A sum of squares for free fermions on a graph of five sites and five bonds

The c are fermion operators, and n = c†c. There are N particles. Enclose the lowest eigenvalue E₀ of
  (a) H = 4n₅ − (c†₁c₂ + c†₁c₃ + c†₂c₃ + c†₃c₄ + c†₄c₅ + h.c.); N = 3
  (b) H = −n₃ − 3n₅ − (c†₁c₂ − 2c†₁c₃ − 2c†₂c₃ + 2c†₃c₄ + c†₄c₅ + h.c.); N = 3

Bounds are rounded outwards (lower ones down, upper ones up). Unless stated otherwise, percentages come from the rounded numbers as printed.

(a) The aim is to write the energy as a constant plus squares A†A, whose means cannot be negative. H is unchanged by complex conjugation and the site permutation (1 2). Average the ground state over the group that these generate, and write ≃ between operators that then have equal means. Then H ≃ 4n₅ − 2c†₁c₂ − 4c†₁c₃ − 2c†₃c₄ − 2c†₄c₅. Take
  A₁ = c₃ − 3c₄ + 9c₅
    A₁†A₁ = n₃ + 9n₄ + 81n₅ − (3c†₃c₄ − 9c†₃c₅ + 27c†₄c₅ + h.c.) ≃ n₃ + 9n₄ + 81n₅ − 6c†₃c₄ + 18c†₃c₅ − 54c†₄c₅
  A₂ = 7c†₃ + 12c†₄ + 3c†₅
    A₂†A₂ = 202 − 49n₃ − 144n₄ − 9n₅ − (84c†₃c₄ + 21c†₃c₅ + 36c†₄c₅ + h.c.) ≃ 202 − 49n₃ − 144n₄ − 9n₅ − 168c†₃c₄ − 42c†₃c₅ − 72c†₄c₅
  A₃ = 3c†₁ + 6c†₂ + 4c†₃
    A₃†A₃ = 61 − 9n₁ − 36n₂ − 16n₃ − (18c†₁c₂ + 12c†₁c₃ + 24c†₂c₃ + h.c.) ≃ 61 − 45n₁ − 16n₃ − 36c†₁c₂ − 72c†₁c₃
  (Σn − 3) ≃ −3 + 2n₁ + n₃ + n₄ + n₅, whose mean is 0
Let W = 2A₁†A₁ + A₂†A₂ + 5A₃†A₃ + 126(Σn − 3), and compare it with the energy term by term:
operator | coefficient in W | in 90H
c†₁c₂ | 5·(−36) = −180 | −180
c†₁c₃ | 5·(−72) = −360 | −360
c†₃c₄ | 2·(−6) − 168 = −180 | −180
c†₄c₅ | 2·(−54) − 72 = −180 | −180
n₅ | 2·81 − 9 + 126 = 279 | 360
n₃ | 2 − 49 + 5·(−16) + 126 = −1 | 0
c†₃c₅ | 2·18 − 42 = −6 | 0
n₄ | 2·9 − 144 + 126 = 0 | 0
n₁ | 5·(−45) + 126·2 = 27 | 0
1 | 202 + 5·61 + 126·(−3) = 129 | 0
So 90H ≃ W − 129 − 27n₁ + n₃ + 81n₅ + 6c†₃c₅. As ⟨W⟩ ≥ 0 and products of n's have means in [0, 1] and the other terms in [−½, ½], E₀ ≥ (−129 − 27 − 3)/90 = −53/30 ≥ −1.7667.

For an upper bound, take the state (unnormalized; a ket lists its sites' occupations, and its own creation operators stand in the order of those sites):
  4|11100⟩ + 7|11010⟩ + |11001⟩ + 3|10110⟩ + |10101⟩ − 3|01110⟩ − |01101⟩ on sites 1, 2, 3, 4 and 5, with ⟨c†₁c₂⟩ = −5/43, ⟨c†₁c₃⟩ = ⟨c†₂c₃⟩ = 11/43, ⟨c†₃c₄⟩ = 14/43, ⟨c†₄c₅⟩ = 13/86, ⟨n₅⟩ = 3/86
This gives −2·(−5/43) − 4·(11/43) − 2·(14/43) − 2·(13/86) = −75/43 from the hopping and 4·(3/86) = 6/43 from the site terms. So ⟨H⟩ = −69/43 ≤ −1.6046.

Hence −1.7667 ≤ E₀ ≤ −1.6046, a gap of 9.3% of the energy that the trial state gains by hopping (1.744). Numerically (uncertified) E₀ ≈ −1.6468, so the lower bound has 74% of the slack. Of the unrounded lower bound's slack in the ground state, in shares rounded to add up, the squares in turn hold 7%, 2%, 3%, and the leftover terms 88%.

(b) Average as before. Then H ≃ −n₃ − 3n₅ − 2c†₁c₂ + 8c†₁c₃ − 4c†₃c₄ − 2c†₄c₅. Take
  A₁ = 4c₁ + 3c₃ − 3c₄
    A₁†A₁ = 16n₁ + 9n₃ + 9n₄ + (12c†₁c₃ − 12c†₁c₄ − 9c†₃c₄ + h.c.) ≃ 16n₁ + 9n₃ + 9n₄ + 24c†₁c₃ − 24c†₁c₄ − 18c†₃c₄
  A₂ = 4c†₁ + 4c†₂ − 6c†₃ − 3c†₄
    A₂†A₂ = 77 − 16n₁ − 16n₂ − 36n₃ − 9n₄ − (16c†₁c₂ − 24c†₁c₃ − 12c†₁c₄ − 24c†₂c₃ − 12c†₂c₄ + 18c†₃c₄ + h.c.) ≃ 77 − 32n₁ − 36n₃ − 9n₄ − 32c†₁c₂ + 96c†₁c₃ + 48c†₁c₄ − 36c†₃c₄
  A₃ = c†₄ + 3c†₅
    A₃†A₃ = 10 − n₄ − 9n₅ − (3c†₄c₅ + h.c.) ≃ 10 − n₄ − 9n₅ − 6c†₄c₅
Let W = 2A₁†A₁ + A₂†A₂ + 6A₃†A₃:
operator | in W | in 18H
c†₁c₂ | −32 | −36
c†₁c₃ | 2·24 + 96 = 144 | 144
c†₃c₄ | 2·(−18) − 36 = −72 | −72
c†₄c₅ | 6·(−6) = −36 | −36
n₃ | 2·9 − 36 = −18 | −18
n₅ | 6·(−9) = −54 | −54
n₁ | 2·16 − 32 = 0 | 0
c†₁c₄ | 2·(−24) + 48 = 0 | 0
n₄ | 2·9 − 9 + 6·(−1) = 3 | 0
1 | 77 + 6·10 = 137 | 0
So 18H ≃ W − 137 − 3n₄ − 4c†₁c₂. Thus E₀ ≥ (−137 − 3 − 2)/18 = −71/9 ≥ −7.8889.

For an upper bound, take the state:
  |10110⟩ + 5|10101⟩ + 6|10011⟩ + |01110⟩ + 5|01101⟩ + 6|01011⟩ − 6|00111⟩ on sites 1, 2, 3, 4 and 5, with ⟨c†₁c₂⟩ = 31/80, ⟨c†₁c₃⟩ = ⟨c†₂c₃⟩ = −9/40, ⟨c†₃c₄⟩ = 3/8, ⟨c†₄c₅⟩ = 1/16, ⟨n₃⟩ = 11/20, ⟨n₅⟩ = 79/80
This gives −2·(31/80) + 8·(−9/40) − 4·(3/8) − 2·(1/16) = −21/5 from the hopping and −11/20 − 3·(79/80) = −281/80 from the site terms. So ⟨H⟩ = −7.7125.

Hence −7.8889 ≤ E₀ ≤ −7.7125, a gap of 4.2% of the energy that the trial state gains by hopping (4.2). Numerically E₀ ≈ −7.7210, so the lower bound has 95% of the slack. The squares hold 36%, 6%, 13%, and the leftover terms 45%.